An infinite flat honeycomb sheet of TlBi, with a cell of 9.2 bohr and model ions

The sheet has two axes of 9.2 bohr at 120°, and each cell holds Tl at (1/3, 2/3, 0) and Bi at (2/3, 1/3, 0), given as two fractions of those axes and a height z in bohr. The atoms are clamped model ions, with Z = 3, r_c = 1.15 for Tl, and Z = 5, r_c = 1.1 for Bi. They repel as point charges, and attract an electron by −Z[erf(2r/r_c + 2) + erf(2r/r_c − 2)]/2r. Electrons, N = 8 per cell, move in all of three-dimensional space with kinetic energy p²/2 and repulsion 1/r (atomic units). Bound the ground-state energy per cell, e, in the limit of large periodic supercells.

Bounds are rounded outwards (lower ones down, upper ones up). Gaps and percentages come from the printed numbers.

From below. Replace the repulsion by erf(r/s)/r with s = 2.1, which is smaller and has a positive Fourier transform. Its energy then lies above its tangent at any reference charge (Onsager). Neutralize each ion by Gaussian clouds ∝ exp(−r²/w²), with the charges Tl 3 (w = 2.7); Bi 5 (w = 2.1). The electrons become independent, and a cloud of charge q adds q erf(r/√(w² + s²))/r to its ion's potential, which makes it short-ranged:

r | 0.6 | 1 | 3 | 4 | 6
Tl | 0.54 | −0.11 | −0.21 | −0.074 | −0.0066
Bi | 1.0 | −0.16 | −0.26 | −0.071 | −0.0036

The constants per cell are −N/(s√π) = −2.149 for the electrons' self-energy, −5.043 for the clouds', and 0.531 from the leftover repulsions Σqq′ erfc(d/√(w² + w′² + s²))/d between sites at distance d. They come from these pairs, at unrounded d:

pair | d | number per cell | energy
Tl–Bi | 5.312 | 3 | 0.519
Tl–Tl | 9.200 | 3 | 0.008
Bi–Bi | 9.200 | 3 | 0.003
others | – | – | 0.0008

Neumann walls can only lower the levels, so cut space at a centred slab of thickness 12. Outside it the potential exceeds −0.011, so nothing there lies below the Fermi level, −0.141. Each screened ion's potential is negative from the walls on, so adding its mirror images lowers the potential inside and makes it periodic. Those bands are certified with 1331 cosine and plane waves, where a Schur complement for the others costs 0.0022, and on 81 k-points, where concavity in k costs 0.010. With both allowances they sum to at least −2.255, and the occupied ones, with all but the farthest waves' part of that complement, are:

band | parity | near k = 0 | sampled range | electrons | energy
1 | even in z | −0.470 | −0.470 to −0.443 | 2 | −0.906
2 | even in z | −0.199 | −0.321 to −0.199 | 2 | −0.588
3 | even in z | −0.199 | −0.244 to −0.199 | 2 | −0.442
4 | odd in z | −0.173 | −0.173 to −0.140 | 1.95 | −0.299
5 | even in z | −0.173 | −0.173 to −0.034 | 0.05 | −0.008
The energies total −2.243. Concavity, the farthest waves and rounding take off another 0.012.

From above. Take Bloch orbitals that vanish on the walls (1210 waves, periodic parts frozen around each of 25 k-points). Confining the electric field to the slab can only raise its energy (Thomson), which bounds the electrostatics by an Ewald sum over mirror images, whose cores only repel. The freezing damps exchange at separation r by no more than a factor 1 − (r/21)², and what lies beyond is negative and dropped.

trial state | kinetic | ions and Hartree ≤ | exchange ≤ | e ≤ | time
unpolarized | 2.232 | −7.672 | −1.747 | −7.18 | 10 s

The lower bound depends on the clouds as follows, each with its own s. The sums list the three constants in the order above, and gaps are relative to the trial state's exchange energy.

clouds | s | constants + bands | e ≥ | gap to −7.18, over 1.747 | time
points (w = 0) | 2.9 | −1.556 − 6.615 + 0.081 − 1.653 | −9.75 | 147% | 3 s
Tl 3 (w = 2.7); Bi 5 (w = 2.1) | 2.1 | −2.149 − 5.043 + 0.531 − 2.255 | −8.92 | 100% | 3 s
Tl 1.6 (w = 2.6) + 1.4 (w = 2.7); Bi 5 (w = 2.1) | 2.1 | −2.149 − 5.061 + 0.511 − 2.217 | −8.92 | 100% | 3 s

At fixed clouds, s trades two losses, measured here in the best trial state: the dropped repulsion erfc(r/s)/r, mirror images included, and the energy of the density's fluctuations about its mean.

s | dropped repulsion | fluctuations | constants + bands | e ≥
0.95 | 0.159 | 3.14 | −4.751 − 5.814 + 0.294 − 0.529 | −10.80
1.5 | 0.401 | 1.55 | −3.009 − 5.477 + 0.381 − 1.132 | −9.24
2.1 | 0.784 | 0.864 | −2.149 − 5.043 + 0.531 − 2.255 | −8.92
2.6 | 1.18 | 0.580 | −1.736 − 4.673 + 0.705 − 3.400 | −9.11
3.2 | 1.73 | 0.388 | −1.410 − 4.250 + 0.977 − 4.896 | −9.58

The walls can also be moved in. The spreads are the electrons' uncertified rms z.

slab | potential outside ≥ | e ≥ (Neumann) | spread | e ≤ (Dirichlet) | spread
7 | −0.27 | −9.33 | some at the floor | −6.80 | 1.27
10 | −0.041 | −8.94 | 1.62 | −7.15 | 1.57
12 | −0.011 | −8.92 | 1.60 | −7.18 | 1.63

So −8.92 ≤ e ≤ −7.18, a gap of 0.218 per electron. Per cell it is 100% of the trial exchange energy and 24% of the upper bound's size. Narrowing the slab to 7 costs 0.41 below and 0.38 above, and there the proved floor outside, which is not sharp, limits the Fermi level. At s = 2.1 the two losses make up 45.1% and 49.7% of the gap, and the band sum's allowances 0.7%, which leaves 4.5% for the rest.